Pairing of 18 active electrons in shells on a sphere's surface: quasi-spin bounds

The model keeps four levels (l=0, l=1, l=2, l=3) at ε = 0, 1, 3, 6 (in model units), with room for Ω = 1, 3, 5, 7 time-reversed pairs. All 18 electrons are paired (seniority 0). With p_j pairs in level j, and S₊ = Σ S_j₊ creating a pair in any state,
H = 2 p₂ + 6 p₃ + 12 p₄ − G S₊S₋, G = 2.
Bound the lowest energy E in this sector.

Bounds are rounded outwards (lower ones down, upper ones up), and the terms that go into them to the safe side. Gaps come from the printed numbers, unless stated otherwise.

The levels are quasi-spins 1/2, 3/2, 5/2, 7/2, with S_j₊S_j₋ = p_j(Ω_j − p_j + 1). The Fermi sea p = (1, 3, 5, 0) gives E ≤ 36 − 2·(1·1 + 3·1 + 5·1) = 18. The total quasi-spin is ≤ 8, so its Casimir gives S₊S₋ ≤ 9·8 = 72 and E ≥ 36 − 2·72 = −108. The state φ that attains 72 fills each level to 9/16, and has energy (9/16)·120 − 144 ≤ −76.5.

Cauchy–Schwarz. Here the hole ordering S₊S₋ = S₋S₊ + 2 does better. With weights w = 0.11, 0.18, 0.3, 0.41 of sum 1, S₋S₊ ≤ Σ S_j₋S_j₊/w_j, so H ≥ Σ f_j(p_j) − 4 with convex f_j:
f₁ = −(2/0.11)(p + 1)(1 − p), increments 18.2
f₂ = 2 p − (2/0.18)(p + 1)(3 − p), increments −9.1, 13.1, 35.3
f₃ = 6 p − (2/0.3)(p + 1)(5 − p), increments −14.0, −0.7, 12.7, 26.0, 39.3
f₄ = 12 p − (2/0.41)(p + 1)(7 − p), increments −12.4, −2.6, 7.1, 16.9, 26.6, 36.4, 46.1
The 9 smallest increments end at 16.9 (next: 18.2) and give p = (0, 2, 3, 4), so E ≥ −18.19 − 29.34 − 35.34 − 25.18 − 4 ≥ −112.1.

Schur complement. The state φ draws 9 of 16 places without replacement, so its energy variance is (9·7/15)·[1200/16 − (120/16)²] ≤ 78.75. Orthogonal to φ the quasi-spin is ≤ 7, so S₊S₋ ≤ 8·7 and H ≥ 36 − 2·56 = −76. The lower root of (−76.5 − E)(−76 − E) = 78.75 gives E ≥ −85.2.

Barta. No off-diagonal element of H is positive, so E is at least the least local energy Hψ/ψ of any ψ > 0. With the amplitude Π x_j^p_j on each placement of the 9 pairs, Hψ/ψ = Σ 2ε_j p_j − G[9 + (Σ p_j/x_j)(Σ (Ω_j − p_j) x_j)]. For x = 1, 0.95, 0.85, 0.7, the five lowest of the 44 fillings p and the highest are
(1, 3, 5, 0): 36 − 2·(9 + 10.0403·4.9) ≥ −80.40
(1, 1, 0, 7): 86 − 2·(9 + 12.0527·6.15) ≥ −80.25
(1, 0, 1, 7): 90 − 2·(9 + 12.1765·6.25) ≥ −80.21
(0, 0, 2, 7): 96 − 2·(9 + 12.353·6.4) ≥ −80.12
(0, 2, 0, 7): 88 − 2·(9 + 12.1053·6.2) ≥ −80.11
(0, 1, 5, 3): 68 − 2·(9 + 11.2207·5.7) ≥ −77.92
So E ≥ −80.40.

Two-level pieces. Write H as a sum of three pieces, each with one step of the spectrum and a share of G, so that E is at least the sum of their minima. With q pairs above level k, a piece is tridiagonal in q, for two quasi-spins that Perron–Frobenius makes maximal.
k | piece | quasi-spins | q | lowest ≥
1 | 2 q − 0.14 S₊S₋ | 1/2, 15/2 | 8 to 9 | 6.44
2 | 4 q − 0.66 S₊S₋ | 2, 6 | 5 to 9 | −21.67
3 | 6 q − 1.2 S₊S₋ | 9/2, 7/2 | 0 to 7 | −64.73
Piece 1 has diagonal (6.9, 9.18) and off-diagonal −0.14·(√63). Shifted by −6.44, its pivots are 0.460, 0.056 > 0.
Piece 2 has diagonal (−9.04, −7.68, −3.68, 2.96, 12.24) and off-diagonal −0.66·(√168, √252, √240, 12). Shifted by 21.67, its pivots are 12.6, 8.20, 4.60, 1.89, 0.64 > 0.
Piece 3 has diagonal (−10.8, −21.6, −27.6, −28.8, −25.2, −16.8, −3.6, 14.4) and off-diagonal −1.2·(√63, √192, √315, √384, √375, √288, √147). Shifted by 64.73, its pivots are 53.9, 41.4, 30.5, 21.0, 13.2, 7.16, 3.24, 14 > 0.
Summing all three, E ≥ −79.96.

The projected BCS state (S₁₊ + 0.94 S₂₊ + 0.83 S₃₊ + 0.69 S₄₊)⁹|0⟩/9! has a squared norm of about 203, the t⁹ coefficient of (1 + t) (1 + 0.8836 t)³ (1 + 0.6889 t)⁵ (1 + 0.4761 t)⁷. It has ⟨p⟩ ≈ 0.679, 1.95, 2.94, 3.43 and, from unrounded values, Σ 2ε_j⟨p_j⟩ ≤ 62.7034 and ⟨S₊S₋⟩ ≥ 70.82227, so E ≤ 62.7034 − 2·70.82227 ≤ −78.941. Barta's least and greatest local energies Hψ/ψ for a converged ψ > 0 (44 components, 20 ms) give −78.943 ≤ E ≤ −78.942, with ⟨p⟩ ≈ 0.679, 1.95, 2.95, 3.42. That upper bound is a gain of 96.942 on the sea, of which this projected state misses 0.0010%.

The column G = 2 gives the gap from each lower bound above to −78.942, as a share of that gain. The other two use their own gains, and retuned, unrounded bounds.
method | G = 0.5 | G = 2 | G = 8 | time
Casimir | 239% | 30% | 6.5% | <1 ms
Cauchy–Schwarz | 42% | 34% | 31% | 90 ms
Schur | 185% | 6.5% | 0.041% | <1 ms
Barta | 39% | 1.5% | 0.073% | 20 ms
two-level pieces | 23% | 1.1% | 0.056% | 30 ms